Delsarte–Yudin and Cohn–Woo three-point bounds for 28 particles on the sphere S³ with the exponential repulsion exp(−2r)

N = 28 classical particles lie on the unit sphere in ℝ⁴, and r is the chord between two. The energy E sums exp(−2r) over all 378 pairs, and E₀ is its minimum.

Bounds are rounded outwards (lower ones down, upper ones up). The percentages that pairs and triples leave or close come from the printed bounds, and shares of the slack are rounded so that they add up.

Write exp(−2r) as f(t), with t = x·y = 1 − r²/2. The zonal polynomials of S³ are P₁ = t, P₂ = (4t² − 1)/3, P₃ = 2t³ − t, P₄ = (16t⁴ − 12t² + 1)/5, P₅ = (16t⁵ − 16t³ + 3t)/3, P₆ = (64t⁶ − 80t⁴ + 24t² − 1)/7, … By the addition theorem, each structure factor S_k = 1 + (1/14) Σ_pairs P_k(t) is a sum of squares. For h = Σ c_k P_k,
E = 392 c₀ − 14 h(1) + Σ_pairs (f − h) + 14 Σ_(k≥1) c_k S_k,
so E₀ ≥ 392 c₀ − 14 h(1) if h ≤ f and c₁, c₂, … ≥ 0.

Where should h touch f? The uniform moments are ⟨t^j⟩ = 0, 1/4, 0, 1/8, 0, 5/64, … If S₁ to S_m vanished, a particle's 27 partners would have Σ t^j = 28⟨t^j⟩ − 1 = −1, 6, −1, 5/2, −1, 19/16, … up to j = m. Rule m, the Gauss or Radau quadrature for these sums, puts w partners at each root t of a polynomial. As f's derivatives are nonnegative, its Hermite interpolant there is an h ≤ f. Each has c_k ≥ 0, and proves E₀ ≥ 14 Σ w f. The last column is the rule's own 1 + Σ w P_(m+1)(t), which no real configuration can make negative. All entries are calculated from the unrounded t and w.
m | polynomial | t (w) | f(t) | lower bound | S_(m+1)
1 | 27t + 1 | −1/27 (27) | 0.05612 | 21.21 | −8.0
2 | (t + 1)(26t − 5) | −1 (5.19), 5/26 (21.81) | 0.01832, 0.07871 | 25.36 | −8.1
3 | 23t² + 3t − 5 | −0.536 (12.69), 0.406 (14.31) | 0.03003, 0.1130 | 27.964 | −3.4
4 | (t + 1)(30t² − 4t − 5) | −1 (1.69), −0.347 (13.86), 0.480 (11.45) | 0.01832, 0.03753, 0.1302 | 28.579 | −2.5
5 | 14t³ + 6t² − 5t − 1 | −0.771 (5.01), −0.178 (12.29), 0.521 (9.7) | 0.02318, 0.04644, 0.1411 | 28.7790 | 0.57
At m = 6 the rule needs w = −1.4 at t = −1. Rule 5 has S₇ = 4.6, S₈ = 1.2, S₉ = −1.5, S₁₀ = 1.1, S₁₁ = 1.0. Imposing S_k ≥ 0 up to k = 20 gives 28.7957.

For an explicit h of degree 5, round the nodes to −0.8, −0.8, −0.2, −0.2, 0.5, 0.5 (doubled where h is tangent). Calculated unrounded and shown to 6 decimals, f's divided differences are
order 0: 0.022489, 0.022489, 0.045122, 0.045122, 0.135335, 0.135335
order 1: 0.023705, 0.037722, 0.058252, 0.128876, 0.270671
order 2: 0.023361, 0.034217, 0.100891, 0.202563
order 3: 0.018095, 0.051288, 0.145246
order 4: 0.025533, 0.072275
order 5: 0.035956
h = 0.022489 + 0.023705(t + 0.8) + 0.023361(t + 0.8)² + 0.018095(t + 0.8)²(t + 0.2) + 0.025533(t + 0.8)²(t + 0.2)² + 0.035956(t + 0.8)²(t + 0.2)²(t − 0.5)
= 0.058914 + 0.081791t + 0.07741t² + 0.080667t³ + 0.079466t⁴ + 0.035956t⁵
= 0.088199 + 0.133361 P₁ + 0.102757 P₂ + 0.058311 P₃ + 0.024833 P₄ + 0.006742 P₅.
Here f − h = (t + 0.8)²(t + 0.2)²(t − 0.5)² f⁽⁶⁾(ξ)/720 ≥ 0, h(1) = 0.414203 and E₀ ≥ 28.775.

Could real particles follow rule 5? Call its shells A, B, C. The polynomials ℓ_a = Σ ℓ_ak P_k that are 1 on shell a and 0 on the others are 0.2052 − 0.447 P₁ + 0.9776 P₂, 0.3659 − 0.6047 P₁ − 1.8085 P₂, 0.4289 + 1.0517 P₁ + 0.8309 P₂. Sums of their products would be uniform averages, so a pair in shell c, at t, would carry 28 Σ ℓ_ak ℓ_bk P_k(t)/n_k − ℓ_a(1)δ_bc − ℓ_b(1)δ_ac triangles with the other sides a and b, where n_k = 1, 4, 9 counts harmonics. The table uses the unrounded t and ℓ, and takes each triangle on one of its sides.
ab on c | Gram determinant | count
AA on A | −1.704 | −0.003
AB on A | −0.434 | 0.158
AC on A | 0.158 | 3.855
BB on A | 0.293 | 6.457
BC on A | 0.245 | 5.677
CC on A | −0.556 | 0.167
BB on B | 0.894 | 4.425
BC on B | 0.699 | 4.236
CC on B | 0.33 | 3.15
CC on C | 0.469 | 4.621
The count is negative for AA on A. The count is positive, although a negative determinant forbids the triangle, for AB on A and CC on A.

For three distinct particles x, y, z let u = x·y, v = x·z, p = y·z − uv and q = (1 − u²)(1 − v²). The zonal polynomials of the azimuths about x become Q₀ = 1, Q₁ = p, Q₂ = (3p² − q)/2, Q₃ = (5p³ − 3pq)/2, Q₄ = (35p⁴ − 30p²q + 3q²)/8, Q₅ = (63p⁵ − 70p³q + 15pq²)/8, … Averaged over triples, M_k[i, j] = 26⟨u^i v^j Q_k⟩ + ⟨u^(i+j) (1 − u²)^k⟩ is positive semidefinite, by the same addition theorem, and the Gram determinant requires q ≥ p². A semidefinite program adds this up to total degree D, and interval arithmetic verifies its bound.
D | moments | nearest shells t (w) with w > 0.06, uncertified | lower bound | seconds
10 | 66 | −0.81 (3.9), −0.41 (4.9), −0.09 (8.9), 0.53 (9.3) | no gain | 0.8
12 | 101 | …, −0.38 (5.3), −0.1 (7.4), 0.03 (0.9), 0.52 (8.3), 0.55 (1) | 28.7976 | 1.0
14 | 146 | …, −0.31 (6.5), −0.05 (6.3), 0.29 (0.4), 0.53 (8.9), 0.63 (0.1) | 28.8020 | 3.4
16 | 203 | …, −0.37 (5.2), −0.15 (6), 0.07 (2.6), 0.4 (0.7), 0.54 (8.5) | 28.8086 | 17

The best of 1000 numerical descents has, numerically, 4 kinds of site (8 + 8 + 8 + 4), with t from −0.91 to 0.650. Its verified energy gives 28.8086 ≤ E₀ ≤ 28.8380. Random positions average 35.331, so the correlation energy (the amount that the upper bound saves) is 6.493. Pairs alone leave 0.65% of the correlation energy. Triples close 0% of that at D = 10, 4.5% at D = 12, 14.9% at D = 14 and 30.5% at D = 16, leaving 0.45%.

At D = 16 the gain over pairs (uncertified) falls to 12% without M₁, 32% without M₂, 18% without M₃, 68% without M₄ and 42% without M₅. It stays above 95% without any one of q ≥ p² and M₀. These tests don't cover the other constraints. S₁ to S₉ are 0, 0, 0, 0.0037, 0.00039, 1.1, 3.6, 0.75, 0.25 in the relaxed optimum (where 0 means under 10⁻⁴) and 0, 0.00034, 0.00061, 0.0083, 0.021, 1.4, 3.2, 0.69, 0.27 in the trial. On the trial, the certificate's slack comes from penalized triangles (27%), M₄ (21%), M₅ (20%), M₃ (11%), M₂ (8%), M₁ (6%) and smaller terms (7%). No pair's slack can exceed the gap, so interval bounds on it show that a ground state has every r ≥ 0.29.